Anticommutation bounds for the Kitaev–Ising model on a pair of 6-rings joined through a linking site

With Pauli matrices X, Y, Z on 13 sites, H is the sum of
−ZᵢZⱼ + 3XᵢXⱼ on i–j = 1–6, 4–5, 7–12, 9–10
−ZᵢZⱼ + 3YᵢYⱼ on i–j = 1–2, 3–4, 5–6, 7–13, 8–9, 11–12
2ZᵢZⱼ on i–j = 1–13, 2–3, 7–8, 10–11
Bound its lowest eigenvalue E₀.

Bounds, including those on the stars' eigenvalues, are rounded outwards (lower ones down, upper ones up). Percentages come from the printed bounds.

The 24 terms alone give E₀ ≥ −10×1 − 10×3 − 4×2 = −48. If strings P anticommute in pairs, (Σ cP)² = Σ c². Split H into such groups, and add up their minima:
  3X₁X₆ + 3Y₁Y₂ + 2Z₁Z₁₃ ≥ −√22
  3X₄X₅ + 3Y₅Y₆ ≥ −√18
  3X₇X₁₂ + 3Y₇Y₁₃ + 2Z₇Z₈ ≥ −√22
  3X₉X₁₀ + 3Y₈Y₉ ≥ −√18
  3Y₃Y₄ + 2Z₂Z₃ ≥ −√13
  3Y₁₁Y₁₂ + 2Z₁₀Z₁₁ ≥ −√13
  the 10 terms left, one by one, ≥ −10
So E₀ ≥ −10×1 − 2×√22 − 2×√18 − 2×√13 ≥ −35.078.

Halving some terms between two groups does better:
  −Z₁Z₆ + 1.5Y₅Y₆ ≥ −√3.25
  3X₁X₆ + 3Y₁Y₂ + 2Z₁Z₁₃ ≥ −√22
  −Z₄Z₅ + 1.5Y₅Y₆ ≥ −√3.25
  1.5X₄X₅ − Z₃Z₄ ≥ −√3.25
  1.5X₄X₅ − Z₅Z₆ ≥ −√3.25
  −Z₇Z₁₂ + 1.5Y₁₁Y₁₂ ≥ −√3.25
  3X₇X₁₂ + 3Y₇Y₁₃ + 2Z₇Z₈ ≥ −√22
  −Z₉Z₁₀ + 1.5Y₈Y₉ ≥ −√3.25
  1.5X₉X₁₀ − Z₈Z₉ ≥ −√3.25
  1.5X₉X₁₀ + 1.5Y₈Y₉ ≥ −√4.5
  −Z₁Z₂ ≥ −1
  3Y₃Y₄ + 2Z₂Z₃ ≥ −√13
  −Z₇Z₁₃ ≥ −1
  −Z₁₁Z₁₂ ≥ −1
  1.5Y₁₁Y₁₂ + 2Z₁₀Z₁₁ ≥ −2.5
So E₀ ≥ −7×√3.25 − 2×√22 − √4.5 − 3×1 − √13 − 2.5 ≥ −33.228.

Or split H into stars, each with half of each of one site's bonds. Their lowest eigenvalues are at least −3.099 for {1,7}, −2.303 for {2,3,8,10,11,13} and −2.68 for {4,5,6,9,12}, so E₀ ≥ −33.416.

From above, take a stabilizer state with Z₁Z₂ = Z₃Z₄ = Z₅Z₆ = Z₇Z₁₃ = Z₈Z₉ = Z₁₁Z₁₂ = +1 and Y₁Y₂ = Y₃Y₄ = Y₅Y₆ = Y₇Y₁₃ = Y₈Y₉ = Y₁₁Y₁₂ = −1. The other 12 terms average 0, as each anticommutes with one of these (Z₁Z₆ with Y₁Y₂, X₁X₆ with Z₁Z₂, Z₄Z₅ with Y₃Y₄, X₄X₅ with Z₃Z₄, Z₇Z₁₂ with Y₇Y₁₃, X₇X₁₂ with Z₇Z₁₃, Z₉Z₁₀ with Y₈Y₉, X₉X₁₀ with Z₈Z₉, …). So E₀ ≤ −6×3 − 6×1 = −24.

A Lanczos vector on 8192 states certifies E₀ ≤ −29.07512. Relative to that upper bound, the groups are 14% off, the stars 15% and the stabilizer state 17%. A moment bound minimizes ⟨H⟩ requiring only ⟨O†O⟩ ≥ 0, for O in the span of 1 and:
  the 39 single Paulis (126 moments after symmetry): E₀ ≥ −47.126, 62% off
  the 24 terms, knowing only which anticommute (Lovász): E₀ ≥ −32.355, 11% off
  the terms, with their true products (269 moments): E₀ ≥ −32.355, 11% off
  + all strings on a site or bond (942 moments, 0.5 s): E₀ ≥ −29.865, 2.7% off
  + products of touching terms (1760 moments, 2 s): E₀ ≥ −29.324, 0.86% off

Uncertified means of each type of term:
term | Lovász | last relaxation | a ground state
ZZ on 1–6, 4–5, 7–12, … | 0.664 | 0.377 | 0.326
XX | −0.602 | −0.484 | −0.455
ZZ on 1–2, 3–4, 5–6, … | 0.798 | 0.809 | 0.855
YY | −0.733 | −0.741 | −0.763
ZZ on 1–13, 2–3, 7–8, … | −0.563 | −0.476 | −0.431